Proving Temple's hypothesis for ¹A₁, ³A₁ and ³B₂ in two electrons on charges 3/2, 1 and 1 (equilateral triangle, R = 1.25 bohr)

Two electrons move in the continuum around fixed point charges: X(1), X(2) and X(3) form an equilateral triangle of side R, where R = 1.25. In atomic units Ĥ = h₁ + h₂ + 1/r₁₂, with h = −∇²/2 − (3/2)/r_X(1) − 1/r_X(2) − 1/r_X(3). Energies omit the Coulomb energy among the centres, 1/1.25 + 2·(3/2)/1.25 = 3.2. The point group is C2v, with X(1) at (0, 0, 0.62), X(2) at (0, 0.63, −0.46) and X(3) at (0, −0.63, −0.46). In each of the sectors ¹A₁ (totally symmetric), ³A₁ and ³B₂ (transforming like y), the levels are E₀ ≤ E₁ ≤ …, with each multiplet counted once. How much repulsion must a bound on E₁ keep for Temple's inequality to bound E₀?

Bounds are rounded outwards (lower ones and ρ down, upper ones up). Gaps and widths come from the printed numbers, and the gaps are rounded up.

For a normalized ψ of K symmetrized correlated Gaussians, λ = ⟨Ĥ⟩ is an upper bound and r = (Ĥ − λ)ψ is the residual. If λ < ρ ≤ E₁, then (Ĥ − E₀)(Ĥ − ρ) ≥ 0, which gives Temple's E₀ ≥ λ − ‖r‖²/(ρ − λ). Even with half its kinetic energy, h is certified to stay above −4.1. So with T the electrons' kinetic energy and any s > 0, Ĥ + c ≥ (T + s)/2 for c = 8.2 + s/2. Dividing the product by Ĥ + c discounts the residual's short wavelengths, and gives the weighted bound E₀ ≥ λ − μ(ρ + c)/(ρ − λ) for a certified μ ≥ 2⟨r|(T + s)⁻¹|r⟩. Both norms are rounded up far enough to cover the rounding of λ.

The states of h below −0.29 are counted by the eigenvalues above 1 of its Birman–Schwinger kernel. Expanding that in 1518 Sturmians, with a bound on the rest, shows that eigenvalue number 31 is at most 0.939, so there are only 30: 13×a₁ + 7×b₂ + 7×b₁ + 3×a₂. Gaussian orbitals |i⟩ approximate those, and 4×a₁ + 2×b₂ + a₂ + 2×b₁ more, marked °, allow for correlation. Bounds on their residuals prove h ≥ Σ eᵢ|i⟩⟨i| − 0.29(1 − P), where P projects on all 39. These are the main ones used below, with their radius about the centre of charge, their mean inverse distance from each kind of centre (which shows where they sit) and their e:

orbital | √⟨r²⟩ | ⟨1/r_X(1)⟩ | ⟨1/r_X(2)⟩ | e
1a₁ | 1.00 | 1.43 | 1.04 | −2.8841
2a₁ | 1.52 | 1.03 | 0.86 | −1.6466
1b₂ | 1.66 | 0.68 | 0.88 | −1.4871
3a₁ | 2.8 | 0.53 | 0.46 | −1.0182
4a₁ | 3.3 | 0.43 | 0.42 | −0.7241
2b₂ | 3.1 | 0.42 | 0.43 | −0.7189
5a₁ | 3.6 | 0.39 | 0.36 | −0.6781
6a₁ | 3.3 | 0.37 | 0.37 | −0.6587
3b₂ | 4.0 | 0.33 | 0.37 | −0.6514
7a₁ | 5.4 | 0.27 | 0.25 | −0.5146
4b₂ | 6.2 | 0.23 | 0.24 | −0.3987
8b₂° | 3.0 | 0.79 | 0.87 | −0.1034
15a₁° | 3.3 | 0.98 | 0.88 | −0.0724
9b₂° | 3.4 | 0.68 | 0.94 | −0.0565

Without repulsion a configuration has its bare energy, the sum of its e. A state with an electron outside P is only known to lie above −2.8841 − 0.29 = −3.1741, a ceiling on every bound from these orbitals. Bazley's projection restores part of the repulsion: by Cauchy–Schwarz, 1/r₁₂ is at least the operator that is (Q r₁₂ Q)⁻¹ on a set Q of configurations and 0 elsewhere, so that replacement lowers every level. A bound is set either by an eigenvalue of the matrix inside Q or by something left outside. Q starts from the lowest two configurations. Each later step adds the lowest one outside if that holds the bound down, and otherwise the one that gains most at that step. The first few give a certificate: with their bare energies D on a diagonal and a rounded matrix M ≥ Q r₁₂ Q, completing squares in D + M⁻¹ − x leaves as many negative ones as there are eigenvalues below x. That is done with the exact M⁻¹ and shown rounded, without terms under 0.0005, and rounding M and x can leave it a little below the table's row for the same configurations. The conclusions use each table's last row, and not these short certificates. Each table also shows how far below λ the two bounds on E₀ fall with that ρ, rounded up.

¹A₁ has 17·18/2 (a₁⊗a₁) + 9·10/2 (b₂⊗b₂) + 9·10/2 (b₁⊗b₁) + 4·5/2 (a₂⊗a₂) = 253 configurations. With K = 256 (37 s), λ = −4.84011106, ‖r‖² = 0.0227, s = 2, c = 9.2 and μ = 1.03×10⁻⁶.

added to Q | its bare energy | ρ set by | ρ | ρ − λ | Temple gap | weighted gap
nothing |  | 1a₁ 2a₁ | −4.531 | 0.30911106 | 0.0735 | 0.00001556
(1a₁)² | −2.8841 − 2.8841 = −5.7682 | 1a₁ 2a₁ | −4.531 | 0.30911106 | 0.0735 | 0.00001556
1a₁ 2a₁ | −2.8841 − 1.6466 = −4.5307 | 1a₁ 3a₁ | −3.903 | 0.93711106 | 0.0243 | 0.00000583
1a₁ 3a₁ | −2.8841 − 1.0182 = −3.9023 | Q's matrix | −3.829 | 1.01111106 | 0.0225 | 0.00000548
1a₁ 15a₁° | −2.8841 − 0.0724 = −2.9565 | Q's matrix | −3.820 | 1.02011106 | 0.0223 | 0.00000544
1a₁ 5a₁ | −2.8841 − 0.6781 = −3.5622 | Q's matrix | −3.812 | 1.02811106 | 0.0221 | 0.00000540
1a₁ 4a₁ | −2.8841 − 0.7241 = −3.6082 | Q's matrix | −3.805 | 1.03511106 | 0.0220 | 0.00000537
all 253 |  | Q's matrix | −3.754 | 1.08611106 | 0.0210 | 0.00000517

Dropping the repulsion already gives ρ > λ. For the first three, with x = −3.83:

rows of M | rows of M⁻¹, to four decimals | diagonal of D + M⁻¹ − x
1.283  −0.102  −0.334 | 0.8095  0.0526  0.0994 | −1.1287
−0.102  1.439  0.069 | 0.0526  0.6992  −0.0114 | −0.0015
−0.334  0.069  2.683 | 0.0994  −0.0114  0.3854 | 0.3131

The quadratic form is about −1.129(v₁ − 0.047v₂ − 0.088v₃)² + 0.322(v₃ − 0.021v₂)² + 0.0008v₂². Outside Q nothing is below 1a₁ 4a₁ at −3.6082, so E₁ ≥ −3.83, against the table's −3.829.

³A₁ has 17·16/2 (a₁⊗a₁) + 9·8/2 (b₂⊗b₂) + 9·8/2 (b₁⊗b₁) + 4·3/2 (a₂⊗a₂) = 214 configurations. With K = 256 (35 s), λ = −3.9483437, ‖r‖² = 0.0337, s = 2, c = 9.2 and μ = 3.83×10⁻⁶.

added to Q | its bare energy | ρ set by | ρ | ρ − λ | Temple gap | weighted gap
nothing |  | 1a₁ 3a₁ | −3.903 | 0.0453437 | 0.744 | 0.0004475
1a₁ 2a₁ | −2.8841 − 1.6466 = −4.5307 | 1a₁ 3a₁ | −3.903 | 0.0453437 | 0.744 | 0.0004475
1a₁ 3a₁ | −2.8841 − 1.0182 = −3.9023 | 1a₁ 4a₁ | −3.609 | 0.3393437 | 0.0994 | 0.0000632
1a₁ 4a₁ | −2.8841 − 0.7241 = −3.6082 | 1a₁ 5a₁ | −3.563 | 0.3853437 | 0.0875 | 0.0000561
1a₁ 5a₁ | −2.8841 − 0.6781 = −3.5622 | 1a₁ 6a₁ | −3.543 | 0.4053437 | 0.0832 | 0.0000535
1a₁ 6a₁ | −2.8841 − 0.6587 = −3.5428 | Q's matrix | −3.538 | 0.4103437 | 0.0822 | 0.0000529
1a₁ 7a₁ | −2.8841 − 0.5146 = −3.3987 | Q's matrix | −3.532 | 0.4163437 | 0.0810 | 0.0000522
all 214 |  | Q's matrix | −3.514 | 0.4343437 | 0.0776 | 0.0000502

Dropping the repulsion already gives ρ > λ. For the first three, with x = −3.538:

rows of M | rows of M⁻¹, to four decimals | diagonal of D + M⁻¹ − x
1.901  −0.043  −0.268 | 0.5323  0.0074  0.0436 | −0.4604
−0.043  2.742  0.058 | 0.0074  0.3649  −0.0059 | 0.0006
−0.268  0.058  3.266 | 0.0436  −0.0059  0.3099 | 0.2397

The quadratic form is about −0.460(v₁ − 0.016v₂ − 0.095v₃)² + 0.244(v₃ − 0.021v₂)² + 0.0006v₂². Outside Q nothing is below 1a₁ 5a₁ at −3.5622, so E₁ ≥ −3.5622.

³B₂ has 17·9 (a₁⊗b₂) + 9·4 (b₁⊗a₂) = 189 configurations. With K = 256 (40 s), λ = −3.8128354, ‖r‖² = 0.0253, s = 2, c = 9.2 and μ = 4.27×10⁻⁶.

added to Q | its bare energy | ρ set by | ρ | ρ − λ | Temple gap | weighted gap
nothing |  | 1a₁ 2b₂ | −3.603 | 0.2098354 | 0.121 | 0.0001139
1a₁ 1b₂ | −2.8841 − 1.4871 = −4.3712 | 1a₁ 2b₂ | −3.603 | 0.2098354 | 0.121 | 0.0001139
1a₁ 2b₂ | −2.8841 − 0.7189 = −3.6030 | 1a₁ 3b₂ | −3.536 | 0.2768354 | 0.0914 | 0.0000874
1a₁ 3b₂ | −2.8841 − 0.6514 = −3.5355 | 1a₁ 4b₂ | −3.283 | 0.5298354 | 0.0478 | 0.0000477
1a₁ 4b₂ | −2.8841 − 0.3987 = −3.2828 | Q's matrix | −3.279 | 0.5338354 | 0.0474 | 0.0000474
1a₁ 9b₂° | −2.8841 − 0.0565 = −2.9406 | Q's matrix | −3.275 | 0.5378354 | 0.0471 | 0.0000471
1a₁ 8b₂° | −2.8841 − 0.1034 = −2.9875 | Q's matrix | −3.274 | 0.5388354 | 0.0470 | 0.0000470
all 189 |  | Q's matrix | −3.267 | 0.5458354 | 0.0464 | 0.0000465

Dropping the repulsion already gives ρ > λ. For the first three, with x = −3.279:

rows of M | rows of M⁻¹, to four decimals | diagonal of D + M⁻¹ − x
1.978  −0.103  −0.391 | 0.5165  0.0150  0.0515 | −0.5757
−0.103  2.985  0.161 | 0.0150  0.3362  −0.0124 | 0.0122
−0.391  0.161  3.877 | 0.0515  −0.0124  0.2636 | 0.0071

The quadratic form is about −0.576(v₁ − 0.026v₂ − 0.089v₃)² + 0.0126(v₂ − 0.881v₃)² + 0.0020v₃². Outside Q nothing is below 1a₁ 4b₂ at −3.2828, so E₁ ≥ −3.2828.

Below, E₀ is enclosed by λ and the smallest gap. Separate Ritz calculations bound E₁ from above. The width of E₀'s enclosure is given relative to the ionization energy (the ion's ground energy, from a separate trial function, less this level's upper bound: −2.883 + 4.840 = 1.957 for ¹A₁, −2.883 + 3.948 = 1.065 for ³A₁, −2.883 + 3.812 = 0.929 for ³B₂).

sector | leading configurations of E₀ → E₁ (uncertified) | E₀ | width | E₁ | E₁ − E₀
¹A₁ | (1a₁)² (96%) → 1a₁ 2a₁ (86%) | [−4.84011623, −4.84011106] | 0.00026% | [−3.754, −3.716] | [1.086, 1.125]
³A₁ | 1a₁ 2a₁ (97%) → 1a₁ 3a₁ (94%) | [−3.9483939, −3.9483437] | 0.0047% | [−3.514, −3.508] | [0.434, 0.441]
³B₂ | 1a₁ 1b₂ (97%) → 1a₁ 2b₂ (44%) | [−3.8128819, −3.8128354] | 0.0050% | [−3.267, −3.259] | [0.545, 0.554]

The second Ritz value of ψ's Gaussians, −3.709 in ¹A₁ and −3.251 in ³B₂, is above E₁ and would be a false ρ. The lowest triplet is ³A₁, as the same methods give ³B₂ ≥ −3.8128819, ³B₁ ≥ −3.6215 and ³A₂ ≥ −3.2328.